Rydberg blockade on a triangulated polyhedron with 20 vertices, at detuning Δ = 0

Among 20 atoms, the blockaded pairs are the path 1–2–…–20, 1–4, 1–5, 2–4, 2–5, 2–7, 2–8, 3–7, 4–6, 4–7, 5–8, 5–11, 6–9, 6–10, 6–11, 7–9, 8–11, 8–12, 9–12, 9–13, 10–13, 10–14, 10–15, 11–15, 12–15, 12–16, 13–16, 13–18, 14–18, 14–19, 14–20, 15–19, 16–18, 16–19, 17–19, 18–20. No such pair may be doubly excited. In units of half the Rabi frequency, H = −Σ σˣᵢ − Δk on the allowed configurations, where k counts excited atoms and Δ = 0. Bound the lowest energy E₀.

Bounds, including those on Hψ/ψ, ⟨k⟩ and the cliques' levels, are rounded outwards (lower ones down, upper ones up). Widths come from the printed bounds.

Keeping the blockade only inside the cliques {1}, {2,3,4,7}, {5,8,11}, {6,9,10}, {12,13,16}, {14,18,19,20}, {15}, {17} enlarges the space, which can only lower the energy. Each clique is then a superatom whose drive grows as √size, with lowest level −√4 = −2, −√3 > −1.733 and −√1 = −1, so E₀ ≥ −2×2 − 3×1.733 − 3×1 = −12.199.

Off-diagonal elements are ≤ 0, so E₀ ≥ min Hψ/ψ for any ψ > 0 (Barta). The N(k) configurations with k excitations leave at most F(k) atoms free to be excited. Take ψ = 0.63ᵏ. Then Hψ/ψ (last column) is lowest for an excited set that leaves the most free:
k | N | such a set | its free atoms | F | −k/0.63 − 0.63F ≥
0 | 1 | {} | {1…20} | 20 | −12.6
1 | 20 | {1} | {3,6…20} | 16 | −11.67
2 | 136 | {1,3} | {6,8…20} | 14 | −12
3 | 380 | {1,3,6} | {8,12…20} | 10 | −11.07
4 | 445 | {1,3,6,8} | {13…20} | 8 | −11.39
5 | 224 | {1,3,6,8,13} | {15,17,19,20} | 4 | −10.46
6 | 54 | {1,3,6,8,13,15} | {17,20} | 2 | −10.79
7 | 8 | {1,3,6,8,13,15,17} | {20} | 1 | −11.75
8 | 1 | {1,3,6,8,13,15,17,20} | {} | 0 | −12.7
So this ψ gives E₀ ≥ −12.70. From above, ψ = 0.5ᵏ weights the rows by N×0.25ᵏ, mostly k = 0 (4.5%), k = 1 (22.3%), k = 2 (37.9%), k = 3 (26.5%) and k = 4 (7.8%). The unrounded weights give ⟨k⟩ ≥ 2.139, so E₀ ≤ −(2/0.5)⟨k⟩ ≤ −8.55.

Now let ψ be any function of k. Barta gives E₀ ≥ −11.27 if every ratio r(k) = ψ(k+1)/ψ(k) has F(k)r(k) ≤ 11.27 − k/r(k−1). Rounding each down:
  r(0) = 11.27/20 → 0.563
  r(1) = (11.27 − 1/0.563)/16 → 0.593
  r(2) = (11.27 − 2/0.593)/14 → 0.564
  r(3) = (11.27 − 3/0.564)/10 → 0.595
  r(4) = (11.27 − 4/0.595)/8 → 0.568
  r(5) = (11.27 − 5/0.568)/4 → 0.616
  r(6) = (11.27 − 6/0.616)/2 → 0.764
  r(7) = (11.27 − 7/0.764)/1 → 2.107
and finally 11.27 − 8/2.107 ≈ 7.5 ≥ 0. This is a tridiagonal eigenproblem with squared off-diagonals (k+1)F(k) = 20, 32, 42, 40, 40, 24, 14, 8. Rayleigh's upper bound replaces F(k) by its mean (k+1)N(k+1)/N(k), giving 20, 2²×136/20 ≈ 27.2, 3²×380/136 ≈ 25.1, 4²×445/380 ≈ 18.7, 5²×224/445 ≈ 12.6, 6²×54/224 ≈ 8.68, 7²×8/54 ≈ 7.26, 8²×1/8 ≈ 8.00.

Or each excited atom brings its own factor:
atoms | neighbours | factor | true occupation ≈
1, 3, 17, 20 | 1: {2,4,5} | 0.72 | 0.33
2, 4, 18, 19 | 2: {1,3,4,5,7,8} | 0.35 | 0.03
5, 7, 14, 16 | 5: {1,2,4,6,8,11} | 0.49 | 0.05
6, 8, 13, 15 | 6: {4,5,7,9,10,11} | 0.72 | 0.19
9, 10, 11, 12 | 9: {6,7,8,10,12,13} | 0.49 | 0.07
Of the 1269 configurations, none is worse than the first of these three:
  {1,3,6,8,13,15,17,20} excited, none free: −8/0.72 ≥ −11.112
  none excited, all free: −8×0.72 − 4×0.35 − 8×0.49 ≥ −11.080
  {2,9,11,14,16} excited, none free: −1/0.35 − 4/0.49 ≥ −11.021
So E₀ ≥ −11.112, against −12.70 with one factor.

Barta's and Rayleigh's bounds, each optimized separately, with parameters counted after symmetry and widths relative to the 8.9522 that driving provably gains:
  ψ(k), from the two tridiagonal eigenvalues (8 parameters): [−11.2610, −8.6014], 30%
  a factor per excited atom (5 parameters): [−11.0738, −8.8937], 24%
  × a function of k (12 parameters): [−10.1755, −8.9135], 14%
  × a factor per free atom (16 parameters): [−9.2346, −8.9456], 3.2%
  × second-neighbour pair factors (31 parameters, 0.1 s): [−9.0497, −8.9507], 1.1%
  eigenvector (all 1269 configurations): [−8.9523, −8.9522]

Eigenvectors also give E₀ ≥ −8.3368 at Δ = −0.25 and −9.6845 at 0.25. By concavity in Δ, the ground state's ⟨k⟩ lies between 4(8.9522 − 8.3368) = 2.4616 and 4(9.6845 − 8.9522) = 2.9292.